Local energies of the spin-3/2 XXZ bond-alternating chain with a field along z

Each cell n ∈ ℤ has spins aₙ and bₙ of length 3/2 (ħ = 1), and

H = Σₙ [aˣₙbˣₙ + aʸₙbʸₙ + 0.5 aᶻₙbᶻₙ + 2 (bˣₙaˣₙ₊₁ + bʸₙaʸₙ₊₁) + bᶻₙaᶻₙ₊₁ − 2.25 (aᶻₙ + bᶻₙ)].

Bound the ground-state energy per cell, e, by Barta's inequality with Jastrow functions.

Bounds are rounded outwards (lower ones down, upper ones and ⟨H⟩ up). Gaps come from the printed bounds.

Turning every aₙ by π about z leaves no positive off-diagonal element. The ground state is then nonnegative, so for any ψ > 0, e is an average of the local energy Hψ/ψ per cell over configurations, and at least its minimum. For spins of length s and z component m, put ψ = φ Π √binomial(2s, s + m). A step from m to m ± 1 then contributes s ∓ m in place of a square root. A pattern lists the sites in the order a₁, b₁, a₂, … and repeats. Single and double arrows are m = ±½ and ±3/2.

For φ = 1 the local energy is −3.375 on ⇑⇑, −7.875 on ⇑↑, −12.375 on ⇑↓ and −16.875 on ⇑⇓, and a search of all patterns finds nothing lower than −16.875.

For φ = Πₙ u^((aᶻₙ)² + (bᶻₙ)²), lowering aᶻₙ and raising bᶻₙ multiplies φ by u^(−2aᶻₙ + 2bᶻₙ + 2); lowering bᶻₙ and raising aᶻₙ₊₁, by u^(−2bᶻₙ + 2aᶻₙ₊₁ + 2) (with the values before the move).

pattern | local energy | at u = 6/5
⇑⇑ | −3.375 | −3.3750
⇑↑ | −7.875 | −7.8750
⇑↓ | −3.375 − 9u⁻² | −9.6250
⇑⇓ | −3.375 − 13.5u⁻⁴ | −9.8854
↑↑ | −1.875 − 6u² | −10.5150

Each piece of the local energy depends on at most two consecutive spins, so a configuration is a path through overlapping words, and the lowest is a cycle. The table shows a few, including the lowest from a search of them all, the pattern ↑↑, so e ≥ −10.515.

A matrix-product state of bond dimension 32 gives e ≤ −8.757. Each row below optimizes one factor for every product of z components of its type, but for the conserved total, whose factor affects only ⟨H⟩ and is tuned for that. Distances count places in the order above. The factors printed above were simplified, so a row of the same type can do better. A gap is the distance to −8.757 as a fraction of |e| ≈ 8.757.

products | factors | e ≥ | gap | some lowest patterns | ⟨H⟩ in ψ | time without ⟨H⟩
one site, degree ≤ 2 | 3 | −10.271 | 17% | ⇑⇓, ↑↑, ⇓⇑ | −7.533 | 0.01 s
pairs, distance ≤ 1 | 5 | −9.337 | 6.6% | ↑↑, ⇑⇑⇓⇑⇑⇓, ⇑⇑⇓⇑↑⇓ | −8.406 | 0.02 s
pairs, distance ≤ 2 | 7 | −9.131 | 4.3% | ↑↑, ⇑⇑↑⇓⇑⇓, ⇑⇑⇓⇑⇓↑ | −8.590 | 0.1 s
degree ≤ 4, distance ≤ 1 | 17 | −9.171 | 4.7% | ↑↑, ⇑⇓⇓⇑, ⇑⇑⇓⇑⇑⇓ | −8.462 | 1 s

So local energies and that state give −9.131 ≤ e ≤ −8.757. The lower bound comes from the optimized factors of the row “pairs, distance ≤ 2”, by a separate certificate that is not printed. For comparison, locally translation-invariant density matrices on five spins give e ≥ −8.900 (2 s), a gap of 0.143, which is 2.6 times narrower than the 0.374 of local energies. Altogether, with those density matrices, −8.900 ≤ e ≤ −8.757.